Casimir bounds for Mn₆ as a triangular antiprism

Sites 1, 2, 3, 4, 6 are Mn⁴⁺ (s = 3/2); site 5 is Mn³⁺ (s = 2). H = Σ J Sᵢ·Sⱼ over 12 bonds (model values, cm⁻¹):
J = 60 on 4–5, 5–6
J = 40 on 1–2, 1–3, 2–3, 4–6
J = 30 on 1–4, 2–6, 3–4, 3–6
J = −10 on 1–5, 2–5
Bound E₀, the lowest of its 5120 energies, by splitting H into solvable pieces.

Bounds are rounded outwards (lower ones down, upper ones up). Gaps, the slack and its shares come from the printed numbers.

If H is a sum of pieces, E₀ is at least the sum of their lowest eigenvalues. S(A) sums the spins on the sites A, so S(A)² = Σ s(s+1) + 2Σ Sᵢ·Sⱼ. Two such spins of sizes a and b, coupled to c (written a ⊗ b → c), have S(A)·S(B) = [c(c+1) − a(a+1) − b(b+1)]/2. Images are under (1 2)(4 6).

Minimizing each bond, E₀ ≥ −4×40×(3/2)×(3/2 + 1) − 4×30×(3/2)×(3/2 + 1) − 2×10×(3/2)×2 − 2×60×(3/2)×(2 + 1) = −1650. That would need S₃·S(1,2,4,6) = −4×3.75 = −15, below its minimum −10.5.

A star is a site with some of its neighbours. A linear program shares the couplings among stars:
  10 S₄·S(1,3,5,6) ≥ −10×(3/2)×(13/2 + 1) = −112.5; likewise S₆·S(2,3,4,5)
  20 S₁·S(2,3,4) ≥ −20×(3/2)×(9/2 + 1) = −165; likewise S₂·S(1,3,6)
  10 S₃·S(1,2,4) ≥ −10×(3/2)×(9/2 + 1) = −82.5; likewise S₃·S(1,2,6)
  10 S₄·S(3,5,6) ≥ −10×(3/2)×(5 + 1) = −90; likewise S₆·S(3,4,5)
  40 S₅·S(4,6) ≥ −40×2×(3 + 1) = −320
  −10 S₁·S₅ ≥ −10×(3/2)×2 = −30; likewise S₂·S₅
Pairs in several pieces get their full J: 2×20 = 40 on 1–2; 20 + 2×10 = 40 on 1–3; 20 + 10 = 30 on 1–4; 3×10 = 30 on 3–4; 40 + 2×10 = 60 on 4–5; 4×10 = 40 on 4–6 (and pairs equivalent by symmetry). So E₀ ≥ −2×112.5 − 2×165 − 2×82.5 − 2×90 − 320 − 2×30 = −1280. No weights do better: ⟨Sᵢ·Sⱼ⟩ = −3 on 1–2, 1–3, 2–3; −2.25 on 1–4, 2–6, 3–4, 3–6; 3 on 1–5, 2–5; −4 on 4–5, 5–6; −2.75 on 4–6 obeys all such inequalities at this energy. But it makes S(4,5,6)² = 13.5 + 2×(−2×4 − 2.75) = −8, below its minimum 0.

Adding triangles:
  5 S(1,2,3)² ≥ 5×(1/2)×(3/2) = 3.75
  15 S(1,3,4)² ≥ 15×(1/2)×(3/2) = 11.25; likewise S(2,3,6)²
  20 S(4,5,6)² ≥ 0
  20 S₅·S(4,6) ≥ −20×2×(3 + 1) = −160
  30 S₁·S₂ ≥ −30×(3/2)×(3/2 + 1) = −112.5
  −10 S₁·S₅ ≥ −10×(3/2)×2 = −30; likewise S₂·S₅
Pairs in several pieces get their full J: 30 + 10 = 40 on 1–2, 1–3; 40 + 20 = 60 on 4–5 (and pairs equivalent by symmetry). Subtract the squares' s(s+1) terms, 145×3.75 + 20×6 = 663.75. So E₀ ≥ 3.75 + 2×11.25 − 160 − 112.5 − 2×30 − 663.75 = −970. Bicliques such as S(1,6)·S(2,3,4,5) gain nothing.

S(A)², S(B)² and S(A)·S(B) commute, so mixed pieces are solvable too, bonded or not:
  13 S₄·S(1,3,5,6) + 2.8 S(1,3,5,6)² is least at 3/2 ⊗ 5/2 → 1: 13×(−5.25) + 2.8×8.75 = −43.75 [2 images]
  9.6 S₁·S(2,3,4) + 2.1 S(2,3,4)² is least at 3/2 ⊗ 5/2 → 1: 9.6×(−5.25) + 2.1×8.75 = −32.025 [2 images]
  7.2 S₃·S(4,5,6) + 9 S(4,5,6)² is least at 3/2 ⊗ 1 → 1/2: 7.2×(−2.5) + 9×2 = 0
  −15.6 S₅·S(1,2,3) + 10.3 S(1,2,3)² is least at 2 ⊗ 3/2 → 7/2: −15.6×3 + 10.3×3.75 = −8.175
  −9.8 S₄·S(2,6) + 3.7 S(2,6)² is least at 3/2 ⊗ 1 → 5/2: −9.8×1.5 + 3.7×2 = −7.3 [2 images]
  23.4 S₅·S(4,6) + 7.8 S(4,6)² is least at 2 ⊗ 3 → 1: 23.4×(−8) + 7.8×12 = −93.6
  0.2 S₁·S₂ ≥ −0.2×(3/2)×(3/2 + 1) = −0.75
  −2.8 S₃·S₅ ≥ −2.8×(3/2)×2 = −8.4
Pairs in several pieces get their full J: 20.6 + 2×9.6 + 0.2 = 40 on 1–2; 20.6 + 9.6 + 5.6 + 4.2 = 40 on 1–3; 13 + 9.6 + 7.4 = 30 on 1–4; 5.6 − 15.6 = −10 on 1–5; 5.6 + 4.2 − 9.8 = 0 on 1–6; 13 + 7.2 + 5.6 + 4.2 = 30 on 3–4; 7.2 + 2×5.6 − 2.8 − 15.6 = 0 on 3–5; 23.4 + 18 + 13 + 5.6 = 60 on 4–5; 18 + 15.6 + 2×13 − 2×9.8 = 40 on 4–6 (and pairs equivalent by symmetry). Subtract the squares' s(s+1) terms, 108.7×3.75 + 14.6×6 = 495.225. So E₀ ≥ −2×43.75 − 2×32.025 − 8.175 − 2×7.3 − 93.6 − 0.75 − 8.4 − 495.225 = −772.3.

Any state's mean energy bounds E₀ from above. A collinear state with 2, 3, 5 down frustrates 1–4, 1–5, 2–3, 4–6 and gives −2×180 − 2×90 − 3×67.5 − 30 + 30 + 67.5 + 2×90 = −495. In a coupled state Sᵢ acts as gᵢS(A) (projection theorem), with g = 1 at first. Joining A to B adds the energy K times the product S(A)·S(B), where K = Σ J gᵢgⱼ over the bonds between them:
  Align S(3,5) to 7/2: g = 3/7 for s = 3/2 and 4/7 for s = 2.
  Align S(4,6) to 3: g = 1/2, inner bonds 40×2.25 = 90.
  S₁ with S₂, 3/2 ⊗ 3/2 → 0: product (0 − 3.75 − 3.75)/2 = −3.75, K = 40, energy −150.
  S(3,5) with S(4,6), 7/2 ⊗ 3 → 1/2: product (0.75 − 15.75 − 12)/2 = −13.5, K = 2×30×(3/7)×(1/2) + 2×60×(1/2)×(4/7) = 330/7, energy −4455/7.
So E₀ ≤ 90 − 150 − 4455/7 = −4875/7, with S = 1/2 carried by S(3,4,5,6).

method | certified E₀ | relative gap to −735.22
12 bonds | ≥ −1650.00 | 124%
+ 66 stars | ≥ −1280.00 | 74%
+ 8 triangles | ≥ −970.00 | 32%
+ 30 bicliques | ≥ −970.00 | 32%
11 pieces as above | ≥ −772.30 | 5.0%
best mixed pieces found (<0.1 s) | ≥ −769.76 | 4.7%
SDP, ⟨O†O⟩ ≥ 0 for O linear in the spins (9 moments, <0.1 s) | ≥ −878.82 | 20%
SDP, O quadratic (75 moments, <0.1 s) | ≥ −744.68 | 1.3%
collinear | ≤ −495.00 | 33%
coupled | ≤ −696.42 | 5.3%
diagonalization (blocks ≤ 140, <0.1 s) | −735.23 to −735.22 | 0

Uncertified ⟨Sᵢ·Sⱼ⟩, averaged over images, in the ground state (coupled state in brackets): −3.23 (−3.75) on 1–2, −0.48 (0.00) on 1–3, −1.05 (0.00) on 1–4, −0.21 (0.00) on 1–5, −2.23 (−2.89) on 3–4, −3.55 (−3.86) on 4–5, 1.28 (2.25) on 4–6. The last split's slack, −735.22 + 772.3 = 37.08, divides among its pieces by how far their means in that state (from unrounded correlations) exceed their minima:
piece | mean | minimum | share with images
13 S₄·S(1,3,5,6) + 2.8 S(1,3,5,6)² | −38.7 | −43.75 | 27%
9.6 S₁·S(2,3,4) + 2.1 S(2,3,4)² | −28.5 | −32.025 | 19%
−9.8 S₄·S(2,6) + 3.7 S(2,6)² | −3.95 | −7.3 | 18%
23.4 S₅·S(4,6) + 7.8 S(4,6)² | −87.8 | −93.6 | 16%
7.2 S₃·S(4,5,6) + 9 S(4,5,6)² | 3.8 | 0 | 10%
−15.6 S₅·S(1,2,3) + 10.3 S(1,2,3)² | −5.5 | −8.175 | 7%
−2.8 S₃·S₅ | −7.50 | −8.4 | 2%
0.2 S₁·S₂ | −0.65 | −0.75 | <0.5%
Rounding makes the shares total 99%.

Diagonalization finds S = 1/2 for the ground state. It puts other total spins, led by 3/2, above −708.84, so at least 26.38 cm⁻¹ higher.